The best shape of cluster for the spinless model with two repulsions on the honeycomb lattice at n = 1/4

Spinless fermions move on an infinite two-dimensional lattice with sites A and B in each cell. Each cell's bonds, with the far end's cell offset in brackets, are of two types:
  α: A–B, B–A(1,0), B–A(0,1), with t = 1, V = 3
  β (farther pairs): A–A(1,0), B–B(1,0), A–A(0,1), B–B(0,1), A–A(1,−1), B–B(1,−1), with t = 0, V = 1.5
Each site has nine bonds.

  H = Σ_bonds [−t T_ij + V n_i n_j],

with T_ij = c†_i c_j + h.c. and n_i = c†_i c_i. There are n = 1/4 fermions per site, or 1/2 per cell, and e is the ground-state energy per site.

Which of these clusters of nine sites gives the highest lower bound on e? Sites are named by position, so B10 is site B of cell (1,0).
  (a) A02 B02 B11 A12 B12 B20 A21 B22 B30
  (b) A03 A04 A12 B12 A13 A20 A21 A22 A23
  (c) A02 B02 B10 B11 A12 B20 A21 B21 B30
  (d) A01 B01 A02 B02 A10 A11 B11 A21 A22
  (e) A01 B01 B02 B03 B10 A11 B11 A12 A20
  (f) A01 B01 A02 A10 B10 A11 A12 A20 A21
  (g) A01 B01 A02 B02 A10 B10 A11 B11 A12
  (h) A01 B01 A02 B02 B10 A11 B11 A12 A21
  (i) A00 B00 A01 B01 A02 A10 B10 A11 A20

Bounds are rounded outwards (lower ones down, upper ones up). Gaps come from the printed numbers.

Averaging a ground state over the lattice's symmetries keeps its energy and gives equivalent terms equal means. All sites are equivalent. So if a cluster operator h has the same total coefficient, for each type of term, as one cell of H − μ Σ n_i, then 2e − 0.5μ = ⟨h⟩, which is at least the lowest level λ of h over all sectors of particle number. Each bound has its own best μ, and a cluster's means refer to a mixture of the lowest states of h with the right density. A cell has three α bonds and six β bonds, so with the sites numbered as listed, equal weights are:
cluster | bonds | shape | weight of a bond (α, β) | of a site
(a) | α 12 24 34 37 45 67, β 14 23 25 35 36 47 58 69 | seven triangles, two dangling sites | 1/2, 3/4 | 2/9
(b) | α 34 45 48, β 12 13 15 25 35 37 38 58 59 67 78 89 | eight triangles, one dangling site | 1, 1/2 | 2/9
(c) | α 12 25 45 47 67 78, β 15 24 34 36 46 48 57 68 69 89 | nine triangles | 1/2, 3/5 | 2/9
(d) | α 12 23 26 34 67 78, β 13 15 16 24 27 36 47 56 68 89 | nine triangles, one dangling site | 1/2, 3/5 | 2/9
(e) | α 12 26 38 56 59 67 78, β 16 23 25 27 34 37 57 68 69 | nine triangles, one dangling site | 3/7, 2/3 | 2/9
(f) | α 12 23 26 45 56 58, β 13 14 16 25 36 37 46 48 67 68 69 79 89 | 13 triangles | 1/2, 6/13 | 2/9
(g) | α 12 23 27 34 49 56 67 78 89, β 13 15 17 24 26 28 37 39 48 57 68 79 | 16 triangles | 1/3, 1/2 | 2/9
(h) | α 12 23 26 34 48 56 67 78 79, β 13 16 24 25 27 36 38 47 57 68 69 89 | 17 triangles | 1/3, 1/2 | 2/9
(i) | α 12 23 26 34 45 48 67 78 79, β 13 16 24 27 35 36 38 47 58 68 69 89 | 17 triangles | 1/3, 1/2 | 2/9

Upper bounds come from trial states. Uncorrelated sites, filled at random, have energy 0.5625. A Hartree–Fock state in a doubled cell (densities that differ by up to 0.37 on equivalent sites) gives e ≤ −0.1965. Separate strips holding 22/27 of the bonds, in matrix-product states of bond dimension 120, give e ≤ −0.2118. A gap is the distance from a lower bound to −0.2118, relative to the energy 0.5625 + 0.2118 = 0.7743 gained over the uncorrelated sites.

Each bound is at its best μ. N lists the particle numbers in one optimal mixture, with uncertified probabilities.
cluster | equal weights | optimized weights | gap | N | seconds
(a) | −0.6551 | −0.4924 | 36% | 1 (0.02), 2 (0.73), 3 (0.24), 4 (0.01) | 0.8
(b) | −0.8544 | −0.5984 | 50% | 1 (0.19), 2 (0.47), 3 (0.25), 4 (0.08), 5 (0.01) | 0.4
(c) | −0.7133 | −0.5149 | 39% | 1 (0.037), 2 (0.691), 3 (0.256), 4 (0.016) | 0.7
(d) | −0.6257 | −0.4736 | 34% | 1 (0.098), 2 (0.554), 3 (0.347), others (0.001) | 0.6
(e) | −0.5785 | −0.4608 | 32% | 1 (0.14), 2 (0.53), 3 (0.27), 4 (0.06) | 0.7
(f) | −0.6720 | −0.4784 | 34% | 1 (0.30), 2 (0.18), 3 (0.50), 4 (0.02) | 0.5
(g) | −0.4843 | −0.3879 | 23% | 1 (0.09), 2 (0.57), 3 (0.34) | 0.5
(h) | −0.4391 | −0.3722 | 21% | 1 (0.027), 2 (0.787), 3 (0.095), 4 (0.091) | 0.4
(i) | −0.4737 | −0.4024 | 25% | 2 (0.75), 3 (0.25) | 0.2

Cluster (h) is best either way. Reweighting helps (b) most, by 0.2560.

The weights of (b), at μ = −0.31, round to
  h = −0.99 T_34 − 1.03 T_45 − 0.98 T_48 + 3.06 n_3 n_4 + 2.89 n_4 n_5 + 3.05 n_4 n_8 + 0.18 n_1 n_2 + 1.55 n_1 n_3 + 1.64 n_1 n_5 + 1.41 n_2 n_5 − 0.3 n_3 n_5 + 1.54 n_3 n_7 − 0.14 n_3 n_8 − 0.25 n_5 n_8 + 0.31 n_5 n_9 + 1.52 n_7 n_8 + 1.54 n_8 n_9 − 0.42 n_1 − 0.17 n_2 + 1.84 n_4 − 0.38 n_7 − 0.01 n_8 − 0.24 n_9.
With 0, 1, 2, … fermions the lowest levels are about 0.00, −1.044, −1.049, −1.049, −1.047, −1.030, −0.38, 4.00, 7.25, 18.62. The proved minimum gives e ≥ [−1.0490 − 0.31 × 0.5]/2 = −0.6020. A separate certificate, not shown, has less rounded coefficients, and its own minimum over all particle numbers gives −0.5984.

The weights of (g), at μ = 1.12, round to
  h = −0.35 T_12 − 0.43 T_23 − 0.46 T_27 − 0.29 T_34 − 0.27 T_49 − 0.08 T_56 − 0.32 T_67 − 0.49 T_78 − 0.31 T_89 + 0.87 n_1 n_2 + 1.38 n_2 n_3 + 2.78 n_2 n_7 + 0.58 n_3 n_4 + 0.02 n_4 n_9 + 0.07 n_5 n_6 + 1.24 n_6 n_7 + 1.35 n_7 n_8 + 0.71 n_8 n_9 + 0.28 n_1 n_3 + 0.39 n_1 n_5 + 0.94 n_1 n_7 + 0.81 n_2 n_4 + n_2 n_6 + 1.45 n_2 n_8 + 1.46 n_3 n_7 + 0.49 n_3 n_9 + 0.49 n_4 n_8 + 0.4 n_5 n_7 + 0.44 n_6 n_8 + 0.85 n_7 n_9 − 0.32 n_1 − 0.5 n_2 − 0.28 n_3 + 0.08 n_4 − 0.09 n_5 − 0.3 n_6 − 0.58 n_7 − 0.31 n_8 + 0.06 n_9.
The levels are about 0.00, −1.336, −1.338, −1.338, −1.13, −0.73, 0.38, 2.10, 7.02, 15.76. The proved minimum gives e ≥ [−1.3383 + 1.12 × 0.5]/2 ≥ −0.3892. A separate certificate with less rounded coefficients gives −0.3879.

For (h), at μ = 1.51, h is the sum over rows of the coefficient times the average of the operators.
operators | equal share | mean at equal shares (uncertified) | optimized coefficient, rounded
T_ij on α bonds, total −3:
  T_12, T_79 | 2/9 | 0.63 | −0.27
  T_23, T_78 | 2/9 | 0.51 | −0.62
  T_26, T_67 | 2/9 | 0.18 | −0.98
  T_34, T_48 | 2/9 | 0.25 | −0.61
  T_56 | 1/9 | 0.10 | −0.52
n_i n_j on α bonds, total 9:
  n_1 n_2, n_7 n_9 | 2/9 | 0.001 | 1.8
  n_2 n_3, n_7 n_8 | 2/9 | 0.001 | 2.16
  n_2 n_6, n_6 n_7 | 2/9 | 0.01 | 4.4
  n_3 n_4, n_4 n_8 | 2/9 | 0.002 | 0.05
  n_5 n_6 | 1/9 | 0.0004 | 0.59
n_i n_j on β bonds, total 9:
  n_1 n_3, n_8 n_9 | 1/6 | 0.01 | 0.79
  n_1 n_6, n_6 n_9 | 1/6 | 0.01 | 2.16
  n_2 n_4, n_4 n_7 | 1/6 | 0.02 | 0.77
  n_2 n_5, n_5 n_7 | 1/6 | 0.01 | 0.6
  n_2 n_7 | 1/12 | 0.08 | 1.01
  n_3 n_6, n_6 n_8 | 1/6 | 0.01 | 3.35
  n_3 n_8 | 1/12 | 0.02 | 0.32
n_i, total −3.02:
  n_1, n_9 | 2/9 | 0.39 | −0.83
  n_2, n_7 | 2/9 | 0.32 | −0.88
  n_3, n_8 | 2/9 | 0.24 | −0.64
  n_4 | 1/9 | 0.17 | 0.24
  n_5 | 1/9 | 0.13 | −0.1
  n_6 | 1/9 | 0.06 | −0.81
The levels are about 0.00, −1.504, −1.502, −1.496, −1.494, −1.24, −0.50, 1.81, 5.15, 14.98. The proved minimum gives e ≥ [−1.5039 + 1.51 × 0.5]/2 ≥ −0.3745. A separate certificate with less rounded coefficients gives −0.3722. Equal weights let ⟨T_12⟩ exceed ⟨T_56⟩ by 0.53, and the optimum brings both to about 0.36.

The gap 0.1604 of (h) splits among the terms of H by the difference of their uncertified means:
term | coefficient per site | mean in the bound | in the best trial state | part of the gap
T_ij on α bonds | −1.5 | 0.35783 | 0.29582 | 0.093
n_i n_j on α bonds | 4.5 | 0.00593 | 0.00947 | 0.016
n_i n_j on β bonds | 4.5 | 0.03064 | 0.04206 | 0.051

Two shapes can share H, each adding its own λ. Pairing (h) with (a), (b), (c), (d), (e), (f), (g) or (i) gains nothing at this precision.

Result: −0.3722 ≤ e ≤ −0.2118, a gap of 21%. The lower bound comes from the separate certificate for cluster (h). The best mean-field energy found, −0.1965, is too high by 0.0153 to 0.1757.

With V tripled, the optimized bounds become (a) −0.2958, (b) −0.5502, (c) −0.3246, (d) −0.2785, (e) −0.2730, (f) −0.3188, (g) −0.2100, (h) −0.1804 and (i) −0.2279, so the lead is unchanged.